A metal ion with 18 nuclei, in a field

An electron spin 1/2 has H = 400 Sᶻ + Σ A S·I (model values, MHz) with 1 × ⁵¹V (I = 7/2, A = 60), 4 × ³¹P (I = 1/2, A = 24), 4 × ¹⁹F (I = 1/2, A = 3), 1 × ¹H (I = 1/2, A = −2), 4 × ¹⁴N (I = 1, A = −5) and 4 × ¹H (I = 1/2, A = −50). Bound the lowest energy E at M = Sᶻ + Σ Iᶻ = −21/2, −1/2 and 15/2.

Bounds are rounded outwards (lower ones down, upper ones up), and the pieces' minima and the coefficients in Hψ/ψ are rounded down. Gains and percentages come from the printed bounds.

A star of bonds has no sign problem, so by Perron–Frobenius each group's total spin K is maximal in the lowest state, K = (7/2, 2, 2, 1/2, 4, 2). Give each a piece A S·K + βSᶻ − μm, with m = Sᶻ + Kᶻ. These sum to H − μM if Σβ = 400 + 5μ, and then E ≥ μM + the sum of their minima. Their lower Breit–Rabi levels are −A/4 − μm − ½√(A²(K+½)² + 2Aβm + β²), or AK/2 ± β/2 − μm in the stretched states m = ±(K+½). With μ = 0, β = (283, 104, 13, 0, 0, 0) gives E ≥ −259.729 − 80.000 − 10.000 − 0.500 − 10.000 − 50.000 = −410.229 at every M.

Barta's bound is E ≥ min Hψ/ψ for any ψ > 0, with the off-diagonal elements made negative. View a group as 2K qubits with n up, and take ψ = Π zⁿ. To the diagonal energy, flip-flops add −Σ|A|z(2K − n)/2 with the electron up, and −Σ|A|n/(2z) with it down.

M = −21/2. The basis state Sᶻ = −1/2, Kᶻ = (1/2, −2, −2, −1/2, −4, −2) gives E ≤ −(400 + 60×1/2 − 24×2 − 3×2 + 2×1/2 + 5×4 + 50×2)/2 = −248.5. With μ = −27 the minima are:
  A = 60, β = 378.4, at m = −1: −15 − 27 − ½√(240² − 45408 + 378.4²) ≥ −239.091
  A = 24, β = 59.4, at m = −5/2 (stretched): 24 − 29.7 − 67.5 ≥ −73.200
  A = 3, β = −20.6, at m = −5/2 (stretched): 3 + 10.3 − 67.5 ≥ −54.200
  A = −2, β = −28, at m = 0: 0.5 − ½√(2² + 28²) ≥ −13.536
  A = −5, β = −45.3, at m = −9/2 (stretched): −10 + 22.65 − 121.5 ≥ −108.850
  A = −50, β = −78.9, at m = −5/2 (stretched): −50 + 39.45 − 67.5 ≥ −78.050
So E ≥ −239.091 − 73.200 − 54.200 − 13.536 − 108.850 − 78.050 + 283.5 = −283.427. With z = (1.66, 0.333, 0.0322, 0.0204, 0.0494, 0.342), Hψ/ψ is at least:
  electron up, Σn = 3: −271.486 + 79.8n₁ + 15.996n₂ + 1.548n₃ − 0.98n₄ − 2.377n₅ − 16.45n₆, least at (0, 0, 0, 0, 0, 3): −320.836
  electron down, Σn = 4: −128.5 − 48.073n₁ − 48.037n₂ − 48.084n₃ − 48.02n₄ − 48.108n₅ − 48.1n₆, least at (0, 0, 0, 0, 4, 0): −320.932
So E ≥ −320.932 by Barta. Diagonalizing 155 states certifies [−282.508, −282.507], with ⟨Kᶻ⟩ ≈ (0.24, −1.89, −2.00, −0.50, −4.00, −1.93).

M = −1/2. The basis state Sᶻ = −1/2, Kᶻ = (7/2, 2, 1, −1/2, −4, −2) gives E ≤ −(400 + 60×7/2 + 24×2 + 3×1 + 2×1/2 + 5×4 + 50×2)/2 = −391. With μ = −1.4 the minima are:
  A = 60, β = 285.1, at m = 3: −15 + 4.2 − ½√(240² + 102636 + 285.1²) ≥ −256.523
  A = 24, β = 104.8, at m = 3/2: −6 + 2.1 − ½√(60² + 7545.6 + 104.8²) ≥ −78.279
  A = 3, β = 20.4, at m = 1/2: −0.75 + 0.7 − ½√(7.5² + 61.2 + 20.4²) ≥ −11.600
  A = −2, β = −2, at m = 0: 0.5 − ½√(2² + 2²) ≥ −0.915
  A = −5, β = −8.6, at m = −7/2: 1.25 − 4.9 − ½√(22.5² − 301 + 8.6²) ≥ −12.005
  A = −50, β = −6.7, at m = −5/2 (stretched): −50 + 3.35 − 3.5 ≥ −50.150
So E ≥ −256.523 − 78.279 − 11.600 − 0.915 − 12.005 − 50.150 + 0.7 = −408.772. With z = (2, 2, 1.7, 1, 1, 1), Hψ/ψ is at least:
  electron up, Σn = 13: −518.7 + 90n₁ + 36n₂ + 4.05n₃, least at (0, 0, 0, 1, 8, 4): −518.7
  electron down, Σn = 14: −128.5 − 45n₁ − 18n₂ − 2.383n₃, least at (7, 4, 3, 0, 0, 0): −522.649
So E ≥ −522.649 by Barta. Diagonalizing 3191 states certifies [−400.7903, −400.7902], with ⟨Kᶻ⟩ ≈ (3.47, 1.99, 1.00, −0.50, −4.00, −1.98).

M = 15/2. The basis state Sᶻ = −1/2, Kᶻ = (7/2, 2, 2, 1/2, 2, −2) gives E ≤ −(400 + 60×7/2 + 24×2 + 3×2 − 2×1/2 − 5×2 + 50×2)/2 = −376.5. With μ = 2.5 the minima are:
  A = 60, β = 233, at m = 3: −15 − 7.5 − ½√(240² + 83880 + 233²) ≥ −243.729
  A = 24, β = 89, at m = 3/2: −6 − 3.75 − ½√(60² + 6408 + 89²) ≥ −76.700
  A = 3, β = 11, at m = 3/2: −0.75 − 3.75 − ½√(7.5² + 99 + 11²) ≥ −12.811
  A = −2, β = 5, at m = 0: 0.5 − ½√(2² + 5²) ≥ −2.193
  A = −5, β = 60.5, at m = 1/2: 1.25 − 1.25 − ½√(22.5² − 302.5 + 60.5²) ≥ −31.081
  A = −50, β = 14, at m = −5/2 (stretched): −50 − 7 + 6.25 ≥ −50.750
So E ≥ −243.729 − 76.700 − 12.811 − 2.193 − 31.081 − 50.750 + 18.75 = −398.514. With z = (2.5, 7.8, 69, 110, 43, 1.1), Hψ/ψ is at least:
  electron up, Σn = 21: −2264.9 + 105n₁ + 105.6n₂ + 105n₃ + 109n₄ + 105n₅ + 2.5n₆, least at (7, 0, 4, 0, 6, 4): −469.9
  electron down, Σn = 22: −128.5 − 42n₁ − 13.539n₂ − 1.522n₃ + 0.99n₄ + 2.441n₅ + 2.272n₆, least at (7, 4, 4, 1, 2, 4): −467.784
So E ≥ −469.9 by Barta. Diagonalizing 798 states certifies [−386.9116, −386.9115], with ⟨Kᶻ⟩ ≈ (3.47, 1.99, 2.00, 0.50, 2.00, −1.98).

Each bound's distance from the upper end of E's enclosure, relative to that end's gain below the basis state. The last two bounds optimize a log ψ that is quadratic in the n's:
M | gain | pieces | Barta | quadratic, lower | quadratic, upper
−21/2 | 34.007 | 2.7% | 113% | −282.521 (0.041%) | −282.507 (<0.01%)
−1/2 | 9.7902 | 82% | 1245% | −403.62 (29%) | −400.7881 (0.021%)
15/2 | 10.4115 | 111% | 797% | −390.04 (30%) | −386.9034 (0.078%)